Nine quantum particles joined as a tree with five leaves: bounds from springs

Nine distinguishable particles of mass 1 move in the one-dimensional continuum at zero total momentum. They are bonded along 12, 13, 15, 26, 34, 67, 68, 69, and H = Σpᵢ²/2mᵢ + Σ_bonds v(r), with ħ = 1. Bound the ground-state energy E for v = √r and v = r⁶.

Bounds are rounded outwards (lower ones down, upper ones up), and the constants in their formulas in the safe direction. Percentages come from the printed numbers.

If the kinetic energy is at least Σap², with each p conjugate to its bond, then E is at least the sum of the lowest levels e(a) of ap² + v. The naive split divides each particle's 1/2m equally among its bonds. Any springs kr²/2 on the bonds give a split that wastes nothing: if their ground state has ⟨r²⟩ = (1/2)D on a bond, then a = kD²/2 and p = Σₗ⟨rₗ·r⟩pₗ/⟨r²⟩ (optimized Hall–Post). In the tables D, a and e are rounded down in turn, and sums count each bond of a row. For k = 1 the normal modes' z = ω² solve (z − 1)²(z⁶ − 14z⁵ + 72z⁴ − 168z³ + 179z² − 76z + 9) = 0, and are 0.188, 0.614, 1, 1, 1.53, 2.38, 4.15, 5.13, so Σω = ΣD ≈ 10.30.
bonds | naive a | D | a
12 | 1/6 + 1/4 = 5/12 | 1.23564 | 0.76340
13 | 1/6 + 1/4 = 5/12 | 1.25696 | 0.78997
15 | 1/6 + 1/2 = 2/3 | 1.32507 | 0.87790
26 | 1/4 + 1/8 = 3/8 | 1.21287 | 0.73552
34 | 1/4 + 1/2 = 3/4 | 1.35535 | 0.91848
67, 68, 69 | 1/8 + 1/2 = 5/8 | 1.30533 | 0.85194

For v = √r, scaling gives e(a) ≥ 1.05961 a^(1/5). The best springs obey k ∝ 1/D^(3/4), solved by iteration (0.09 s) and rounded.
bond | naive e | e at k = 1 | tuned k | D | a | e
12 | 0.8894 | 1.00391 | 0.98 | 1.24986 | 0.76545 | 1.00445
13 | 0.8894 | 1.01080 | 0.96 | 1.28605 | 0.79388 | 1.01180
15 | 0.9770 | 1.03236 | 0.91 | 1.38610 | 0.87417 | 1.03149
26 | 0.8708 | 0.99647 | 1 | 1.21844 | 0.74229 | 0.99829
34 | 1.0003 | 1.04174 | 0.88 | 1.44155 | 0.91434 | 1.04080
67 (×3) | 0.9645 | 1.02619 | 0.92 | 1.35927 | 0.84990 | 1.02569
Summing over bonds gives E ≥ 7.5204 (naive), 8.16385 (k = 1) and 8.16390 (tuned k). Parabolas α + 0.598 kr²/2 that touch v lie above it, so envelope theory gives Σα + (1/2)Σω ≤ 5.7801 + 4.9798 × √0.598, and E ≤ 9.6311. A Gaussian with variances sD has ⟨H⟩ ≤ 1.2450/s + 7.0650 s^(1/4), so E ≤ 8.2347 at s = 0.756. Write it as exp(−ρ²/4s). Any function of this hyperradius ρ sees at most −0.62250∇² + 4.3024 √ρ in 8 dimensions, the operator that reproduces those terms, so E ≤ 8.2185. On a tree, a product of two-body ground states has no cross terms, so E ≤ 8 e(1) ≤ 8.4770, as e(1) ≤ 1.05962.
Thus 8.16390 ≤ E ≤ 8.2185. Relative to the best upper bound, the three splits fall short by 8.5%, 0.66% and 0.66%, and the envelope misses by 17%. Tuning the springs closes under 1% of the gap left at k = 1.

For v = r⁶, scaling gives e(a) ≥ 1.1448 a^(3/4). The best springs obey k ∝ D², solved by iteration (0.09 s) and rounded.
bond | naive e | e at k = 1 | tuned k | D | a | e
12 | 0.5937 | 0.9349 | 0.91 | 1.29400 | 0.76186 | 0.9335
13 | 0.5937 | 0.9592 | 0.92 | 1.30679 | 0.78554 | 0.9552
15 | 0.8446 | 1.0382 | 0.98 | 1.34152 | 0.88184 | 1.0417
26 | 0.5485 | 0.9092 | 0.89 | 1.28004 | 0.72913 | 0.9033
34 | 0.9226 | 1.0740 | 1 | 1.35815 | 0.92228 | 1.0773
67 (×3) | 0.8047 | 1.0151 | 0.96 | 1.33364 | 0.85372 | 1.0167
Summing over bonds gives E ≥ 5.9172 (naive), 7.9608 (k = 1) and 7.9611 (tuned k). Parabolas α + 1.66 kr²/2 that touch v lie below it, so envelope theory gives Σα + (1/2)Σω ≥ −2.1486 + 5.0163 × √1.66, and E ≥ 4.3144. A Gaussian with variances sD has ⟨H⟩ ≤ 1.2541/s + 277.98 s³, so E ≤ 8.4913 at s = 0.197. Functions of its hyperradius see at most −0.62705∇² + 0.28957 ρ⁶ in 8 dimensions, so E ≤ 8.2969. On a tree, a product of two-body ground states has no cross terms, so E ≤ 8 e(1) ≤ 9.1585, as e(1) ≤ 1.14481.
Thus 7.9611 ≤ E ≤ 8.2969. Relative to the best upper bound, the three splits fall short by 29%, 4.1% and 4.0%, and the envelope misses by 48%. Tuning the springs closes under 1% of the gap left at k = 1.